Temple and Schur bounds for Fe₃Cr₂ as a 5-site fragment of the face-centred cubic lattice

Sites 1, 3, 5 are Fe³⁺ (s = 5/2); sites 2, 4 are Cr³⁺ (s = 3/2). H = Σ J Sᵢ·Sⱼ over 5 bonds (model values, cm⁻¹):
J = 20 on 1–3
J = 12 on 3–4, 4–5
J = 11 on 2–4
J = 10 on 1–4
Bound E(S), the lowest energy of total spin S, and find the ground state's spin.

Bounds are rounded outwards (lower ones down, upper ones up), and the squared elements w and the terms of Schur's sum are rounded up. Errors and differences come from the printed numbers.

With S(…) summing spins, H is H₀ = 20 S₁·S₃ + 12 S(1,2,3,5)·S₄ plus V = −2 S₁·S₄ − S₂·S₄. If S(1,3), S(1,3,5) and S(1,2,3,5) have spins a, b and c, H₀ has Kambe's levels ε = 10 a(a+1) − 6 c(c+1) + 6 S(S+1) − 197.5. Piece by piece,
  −2 S₁·S₄ ≥ −2×(5/2)×(3/2) = −7.5
  −S₂·S₄ ≥ −(3/2)×(3/2) = −2.25
So V ≥ −7.5 − 2.25 = −9.75.

By Weyl, a sector's nth level is at least its nth ε − 9.75; ρ is this bound for n = 2. Its first Kambe state has ⟨H⟩ = η ≥ E, where each bond of V adds J × projection factors × the dot product of the groups it joins. V's squared elements w to other states follow from 6j symbols, and only nonzero ones are listed. Temple gives E ≥ η − Σw/(ρ − η) if η < ρ. The Schur complement gives E ≥ L if L < ρ and Σ w/(ε − 9.75 − L) ≤ η − L.

S = 5/2, 66 multiplets: (a, b, c) = (0, 5/2, 4) at ε = −265, (1, 5/2, 4) at −245, (1, 7/2, 4) at −245, (0, 5/2, 3) at −217, …
  η = −265 + 0 − 1×(3/8)×(−15/2) = −262.1875, and ρ = −254.75.
  To (1, 5/2, 4) at −245: w = 2²×1875/256 < 29.3
  To (1, 7/2, 4) at −245: w = 2²×225/256 < 3.516
  To (0, 5/2, 3) at −217: w < 1.131
  To (1, 3/2, 3) at −197: w = 2²×75/32 = 9.375
  To (1, 5/2, 3) at −197: w = 2²×675/1792 < 1.507
  To (1, 7/2, 3) at −197: w = 2²×25/1792 < 0.05581
  Temple: E ≥ −262.1875 − 44.88481/7.4375 ≥ −268.23.
  Schur: L = −265.47 works, as 29.3/10.72 + 3.516/10.72 + 1.131/38.72 + 9.375/58.72 + 1.507/58.72 + 0.05581/58.72 ≤ 2.734 + 0.328 + 0.03 + 0.16 + 0.026 + 0.001 = 3.279 ≤ 3.2825.

S = 7/2, 68 multiplets: (a, b, c) = (1, 7/2, 5) at ε = −263, (0, 5/2, 4) at −223, (2, 7/2, 5) at −223, (2, 9/2, 5) at −223, …
  η = −263 − 2×(1/10)×(−9) − 1×(3/10)×(−9) = −258.5, and ρ = −232.75.
  To (0, 5/2, 4) at −223: w = 2²×539/144 < 14.98
  To (2, 7/2, 5) at −223: w = 2²×72/25 = 11.52
  To (2, 9/2, 5) at −223: w = 2²×72/125 = 2.304
  To (1, 5/2, 4) at −203: w = 2²×11/48 < 0.9167
  To (1, 7/2, 4) at −203: w = (−2 + 7×1)²×11/400 = 0.6875
  To (2, 5/2, 4) at −163: w = 2²×11/45 < 0.9778
  To (2, 7/2, 4) at −163: w = 2²×22/225 < 0.3912
  To (2, 9/2, 4) at −163: w = 2²×7/1125 < 0.02489
  Temple: E ≥ −258.5 − 31.80209/25.75 ≥ −259.74.
  Schur: L = −259.63 works, as 14.98/26.88 + 11.52/26.88 + 2.304/26.88 + 0.9167/46.88 + 0.6875/46.88 + 0.9778/86.88 + 0.3912/86.88 + 0.02489/86.88 ≤ 0.558 + 0.429 + 0.086 + 0.02 + 0.015 + 0.012 + 0.005 + 0.001 = 1.126 ≤ 1.13.

Diagonalization certifies −263.88091 ≤ E(5/2) ≤ −263.88090. Errors from that upper end, relative to η − E ≈ −262.1875 + 263.8809 = 1.6934, with Schur and Ritz keeping the lowest Kambe states exactly:
  Weyl: ≥ −274.75 (642%)
  Temple: ≥ −268.23 (257%)
  1 state: ≥ −265.47 (94%), ≤ −262.1875 (100%)
  3 states: ≥ −263.920 (2.3%), ≤ −263.69 (11%)
  7 states: ≥ −263.904 (1.4%), ≤ −263.74 (8.3%)
  10 states: ≥ −263.88143 (0.031%), ≤ −263.8764 (0.27%)
  19 states: ≥ −263.88093 (<0.01%), ≤ −263.88061 (0.017%)
Second-order perturbation theory, −262.1875 − 29.3/20 − 3.516/20 − 1.131/48 − 9.375/68 − 1.507/68 − 0.05581/68 ≈ −264.01, is too low by 7.6% of η − E.

For other spins Weyl gives E(3/2) ≥ −256.75 from (0, 5/2, 3), E(9/2) ≥ −250.75 from (2, 9/2, 6), E(1/2) ≥ −238.75 from (0, 5/2, 2), and no less for the rest. So S = 5/2 is lowest, by between −259.63 + 263.8809 = 4.2509 and −258.5 + 263.88091 = 5.38091 cm⁻¹.